Bounds on ground-state correlations in the t–J model on the stub chain at n = 7/9

Spin-½ electrons move on an infinite one-dimensional lattice with sites A, B and C in each cell, and the operators c are projected so that no site is doubly occupied. Each cell's bonds, with the far end's cell offset in brackets, are of two types:
  α (backbone): A–B, B–A(1), with t = 1, J = 2
  β (stubs): A–C, with t = 0.5, J = 0.5
Coordination numbers are 3 for A, 2 for B, and 1 for C.

  H = Σ_bonds [−t T_ij + J(S_i·S_j − (1/4) n_i n_j)],

with T_ij = Σ_σ (c†_iσ c_jσ + h.c.), n_i = n_i↑ + n_i↓ and S_i the spin at i. There are n = 7/9 electrons per site, or 7/3 per cell, and e is the ground-state energy per site. What can be proved about ⟨n(A0) n(C0)⟩ and ⟨T(A0,C0)⟩ and about other local means, in any ground state averaged over the translations and point symmetries of H? Sites are named by position, so B1 is site B of cell 1.

Bounds and proved ranges are rounded outwards (lower ends down, upper ends up), and a tiny safety margin can shift even round values. Percentages and ratios come from the printed numbers.

Averaging also over spin rotations changes none of the means bounded here. The state's expectation values (moments) have the given density, and obey four more kinds of constraint. Minimizing and maximizing a mean over all symmetric moments that do so is a semidefinite program, whose dual certifies the range.

Positivity: ⟨O†O⟩ ≥ 0 for every O on one bond, and for all linear combinations of the following. Operators are taken from windows: those of radius 0 to 3, counted in bonds, around the sites A0 B0 hold 2, 5, 8 and 11 sites. The largest supplies c_i. That of radius 2 supplies S_i; n_i; c†_i c_j; c_i c_j; ñ_i c_j; S_i c_j; S_i S_j; S_i c_l. Here a pair i, j is a bond; l is two bonds from i; ñ_i = n_i − 2/3. Adjoints and all spin components are included. Positivity is also imposed for all O on the sites B0 A1 B1 C1. These involve 719 moments and give e ≥ −1.0155.

Energy: a ground state lies below every trial state. Uncorrelated sites, filled at random, have energy −49/216. A Fermi sea with one fixed spin direction on each site in a tripled cell (a net spin of 0.06 per site, densities that differ by up to 0.95 on equivalent sites) gives e ≤ −0.7206. Matrix-product states of bond dimension 16, 40 and 100 give e ≤ −0.9705, −0.9721 and −0.9726. So the moments' energy is held below −0.9726.

Stationarity: ⟨[H, O]⟩ = 0 for every number-conserving O. A search among O of low degree gave 18 independent equations with no new moments, raising the bound to −1.0151. Examples follow. We write S_ij = ½ c†_i σ c_j + h.c. (σ being the Pauli matrices).
O = Σ_σ c†_iσ c_jσ − h.c., with i = C0, j = A0, gives after merging equivalent terms
  −⟨n(A0)⟩ + ⟨n(C0)⟩ + 2⟨T(B0,C0)⟩ − ⟨n(A0) T(B0,C0)⟩ + ⟨n(B0) T(A0,C0)⟩ + 4⟨S(A0)·S(B0,C0)⟩ − 4⟨S(B0)·S(A0,C0)⟩ = 0.
From the best trial state's unrounded means these terms are about −0.961, 0.382, 0.118, −0.058, 0.296, −0.263 and 0.486, which cancel to three decimals. Without stationarity, the moments found at the lowest and highest ⟨n(A0) n(C0)⟩ make it 0.29 and 0.04.
O = Σ_σ c†_iσ c_jσ − h.c., with i = B1, j = A1, gives after merging equivalent terms
  −2⟨n(A1)⟩ + 2⟨n(B1)⟩ + 0.5⟨T(B1,C1)⟩ − ⟨T(A1,A2)⟩ + ⟨T(B0,B1)⟩ − 0.25⟨n(A1) T(B1,C1)⟩ + 0.125⟨n(C1) T(A1,B1)⟩ + ⟨S(A1)·S(B1,C1)⟩ − 0.5⟨S(C1)·S(A1,B1)⟩ − 0.5⟨n(A1) T(B1,A2)⟩ + 0.5⟨n(B1) T(A1,A2)⟩ + 2⟨S(A1)·S(B1,A2)⟩ − 2⟨S(B1)·S(A1,A2)⟩ + 0.5⟨n(B0) T(A1,B1)⟩ − 0.5⟨n(A1) T(B0,B1)⟩ − 2⟨S(B0)·S(A1,B1)⟩ + 2⟨S(A1)·S(B0,B1)⟩ = 0.
Without stationarity, the moments found at the lowest and highest ⟨n(A0) n(C0)⟩ make it 0.11 and −0.04.

Stability: the state is a ground state of H − μN for some chemical potential μ, so ⟨O†[H − μN, O]⟩ ≥ 0. This is imposed for linear combinations of one-site operators from the window of radius 2. Since μ is unknown, they have to conserve N. For Hermitian O it is the sum rule ⟨[O, [H, O]]⟩ ≥ 0:
  O = n(A0) gives 2⟨T(A0,B0)⟩ + 0.5⟨T(A0,C0)⟩ ≥ 0;
  O = Sᶻ(A0) gives 0.5⟨T(A0,B0)⟩ − (8/3)⟨S(A0)·S(B0)⟩ + 0.125⟨T(A0,C0)⟩ − (1/3)⟨S(A0)·S(C0)⟩ ≥ 0.

The table has the proved ranges as constraints are added, and then as some are weakened again.
constraints | ⟨n(A0) n(C0)⟩ | ⟨T(A0,C0)⟩ | seconds
single bonds and energy | 0.333 to 0.921 | −0.649 to 0.667 | <0.1
positivity and energy | 0.333 to 0.557 | −0.066 to 0.570 | 3
+ stationarity | 0.333 to 0.552 | 0.076 to 0.422 | 3
+ stability | 0.333 to 0.552 | 0.076 to 0.422 | 2
all four, with the mean-field ceiling −0.7206 | 0.333 to 0.851 | −0.001 to 0.582 | 2
no energy ceiling | 0.333 to 0.952 | −0.001 to 0.640 | 2
no energy ceiling and no stability | 0.333 to 0.955 | −0.625 to 0.640 | 2
For ⟨n(A0) n(C0)⟩, stationarity narrows the range by 2.2%. With no ceiling it is 2.8 times as wide. For ⟨T(A0,C0)⟩, stationarity narrows the range by 46%. With no ceiling it is 1.9 times as wide, and there stability cuts 49% of the range.

With all constraints, the proved ranges are these, beside uncertified values.
mean | bonds apart | proved range | best trial state | mean field
⟨n(B0)⟩ | 0 | 0.844 to 1.000 | 0.990 | 1.000
⟨n(C0)⟩ | 0 | 0.350 to 0.623 | 0.382 | 0.369
⟨n(A0)⟩ | 0 | 0.854 to 0.991 | 0.961 | 0.965
⟨T(A0,C0)⟩ | 1 | 0.076 to 0.422 | 0.297 | 0.298
⟨T(A0,B0)⟩ | 1 | −0.001 to 0.268 | 0.030 | 0.000
⟨T(A0,A1)⟩ | 2 | −0.157 to 0.212 | 0.013 | 0.000
⟨T(B0,B1)⟩ | 2 | −0.157 to 0.260 | −0.003 | 0.000
⟨T(B0,C0)⟩ | 2 | −0.222 to 0.305 | 0.059 | 0.000
⟨S(A0)·S(C0)⟩ | 1 | −0.231 to 0.086 | −0.081 | −0.083
⟨S(A0)·S(B0)⟩ | 1 | −0.462 to −0.344 | −0.418 | −0.241
⟨S(B0)·S(C0)⟩ | 2 | −0.158 to 0.119 | 0.039 | 0.075
⟨S(B0)·S(B1)⟩ | 2 | 0.029 to 0.248 | 0.177 | 0.250
⟨n(A0) n(C0)⟩ | 1 | 0.333 to 0.552 | 0.344 | 0.333
⟨n(A0) n(B0)⟩ | 1 | 0.714 to 0.983 | 0.951 | 0.965
⟨n(B0) n(C0)⟩ | 2 | 0.343 to 0.563 | 0.375 | 0.369
⟨n(A0) n(A1)⟩ | 2 | 0.697 to 0.983 | 0.923 | 0.931

The sign of the spin correlation is antiferromagnetic for ⟨S(A0)·S(B0)⟩, and ferromagnetic for ⟨S(B0)·S(B1)⟩, and left open for ⟨S(A0)·S(C0)⟩ and ⟨S(B0)·S(C0)⟩. The ranges prove, for instance, ⟨n(B0)⟩ > ⟨n(C0)⟩, ⟨n(A0)⟩ > ⟨n(C0)⟩, ⟨S(A0)·S(C0)⟩ > ⟨S(A0)·S(B0)⟩ and ⟨n(A0) n(B0)⟩ > ⟨n(A0) n(C0)⟩. They exclude the mean-field value of ⟨S(A0)·S(B0)⟩ and ⟨S(B0)·S(B1)⟩. The energy itself is known to 5.7% of the 0.7457 gained over the uncorrelated sites: −1.0151 ≤ e ≤ −0.9726.